Free energy of a spin-1 Heisenberg cluster of six sites

Quantum spins a, b, c, d, e, f of size 1 have H = ΣJ S·S′ = 2 (a·c + a·f + b·e) + b·d + c·d + d·e + d·f. With ħ and Boltzmann's constant 1, bound F = −T ln Z at T = 2.

Bounds are rounded outwards (lower ones down, upper ones up), and the gaps between them come from the printed numbers.

There are 3⁶ = 729 states. With X = S(S + 1) = 2, the means mₙ of Hⁿ over them are m₁ = 0, m₂ = ΣJ²XX′/3 = (3×4×2² + 4×2²)/3 = 64/3 and, with one triangle, bde, m₃ = (2/3)ΣΠ(JX) − ΣJ³XX′/6 = (2/3)(16) − 112/6 = −8. Exact integer traces give the next ones as 10816/9, −41720/27, 2639600/27, −2335256/9.

Adding angular momenta, 2 a·(c + f) ≥ −6, d·(b + c + e + f) ≥ −5 and 2 b·e ≥ −4, so H ≥ −15. Parallel spins give the ceiling 10.

Z/729 is the mean over the spectrum of φ(x) = exp(−(1/2)x), whose derivatives alternate in sign. A Gauss, Radau or Lobatto rule replaces the spectrum by a few weighted nodes with the same first K moments. It fixes none, one or both of those two ends as nodes, and the others are the roots of an orthogonal polynomial. By Hermite's remainder it overestimates Z if it has a node at −15, and otherwise underestimates it.
K = 2: Radau gives (64/739) φ(−15) + (675/739) φ(64/45) ≈ 156.58 + 0.45, so F ≥ −23.297.
   Radau gives (75/91) φ(−32/15) + (16/91) φ(10) ≈ 2.395 + 0.001, so F ≤ −14.930.
K = 3: Lobatto gives 0.03840 φ(−15) + 0.8396 φ(−148/193) + 0.1220 φ(10) ≈ 69.43 + 1.23 + 0.0008, so F ≥ −21.700.
   Gauss, from the roots of 24x² + 9x − 512, gives 0.47972 φ(−4.8101) + 0.5203 φ(4.435) ≈ 5.315 + 0.057, so F ≤ −16.545.
K = 4: Radau, from the roots of 147x² − 333x − 2584, gives 0.015555 φ(−15) + 0.5937 φ(−3.210) + 0.3907 φ(5.476) ≈ 28.12 + 2.96 + 0.03, so F ≥ −20.059.
   Radau, from the roots of 129x² + 594x − 1588, gives 0.29085 φ(−6.4988) + 0.6417 φ(1.894) + (291/4313) φ(10) ≈ 7.497 + 0.249 + 0.0005, so F ≤ −17.277.
K = 5: Lobatto, from the roots of x² + 2.08947x − 14.2388, gives 0.0076625 φ(−15) + 0.39792 φ(−4.9601) + 0.5408 φ(2.871) + 0.05363 φ(10) ≈ 13.854 + 4.752 + 0.129 + 0.0004, so F ≥ −19.045.
   Gauss, from the roots of x³ + 1.242x² − 55.87x − 18.50, gives 0.1658 φ(−7.965) + 0.6181 φ(−0.3294) + 0.2161 φ(7.052) ≈ 8.895 + 0.729 + 0.006, so F ≤ −17.713.
K = 6: Radau, from the roots of x³ − 2.1335x² − 48.220x + 40.838, gives 0.0041012 φ(−15) + 0.2574 φ(−6.399) + 0.5789 φ(0.8283) + 0.1596 φ(7.704) ≈ 7.42 + 6.31 + 0.38 + 0.003, so F ≥ −18.478.
   Radau, from the roots of x³ + 7.0871x² − 28.954x − 90.452, gives 0.093435 φ(−9.1690) + 0.5003 φ(−2.268) + 0.3666 φ(4.350) + 0.03969 φ(10) ≈ 9.152 + 1.555 + 0.042 + 0.0003, so F ≤ −17.933.

Twenty traces took 0.3 s. Gaps are relative to −T ln 729 − F, which is 4.89 at the last row's midpoint, and some odd K are skipped.
K | F ≥ | F ≤ | gap
6 | −18.478 | −17.933 | 11%
7 | −18.206 | −18.019 | 3.8%
8 | −18.117 | −18.057 | 1.2%
9 | −18.085 | −18.068 | 0.35%
10 | −18.0764 | −18.0721 | 0.088%
12 | −18.07343 | −18.07321 | 0.0045%
14 | −18.0732764 | −18.0732683 | 0.00017%
15 | −18.0732715 | −18.0732701 | 2.9×10⁻⁵%
For the lower bound at K = 6, the bond-by-bond floor −20 gives −19.320, and the floor −13.01 from a certified diagonalization gives −18.276.

The susceptibility has χT = tr M²e^(−H/T)/Z, with M = ΣSᶻ. The same rules bound that trace, on the spectrum weighted by M², and it is divided by the opposite bound on Z. The mean of M² over all states is ΣX/3 = 4, that of M²H is (2/9)ΣJXX′ = 80/9, and higher powers of H give 896/9, 13600/27, 485584/81, 9419680/243. With K = 12:
T | F ≥ | F ≤ | χT ≥ | χT ≤
8 | −54.075 | −54.074 | 3.007 | 3.008
4 | −29.011 | −29.010 | 2.257 | 2.258
2 | −18.074 | −18.073 | 1.343 | 1.344
1 | −14.31 | −14.26 | 0.60 | 0.69
1/2 | −13.92 | −13.08 | 0.04 | 3.51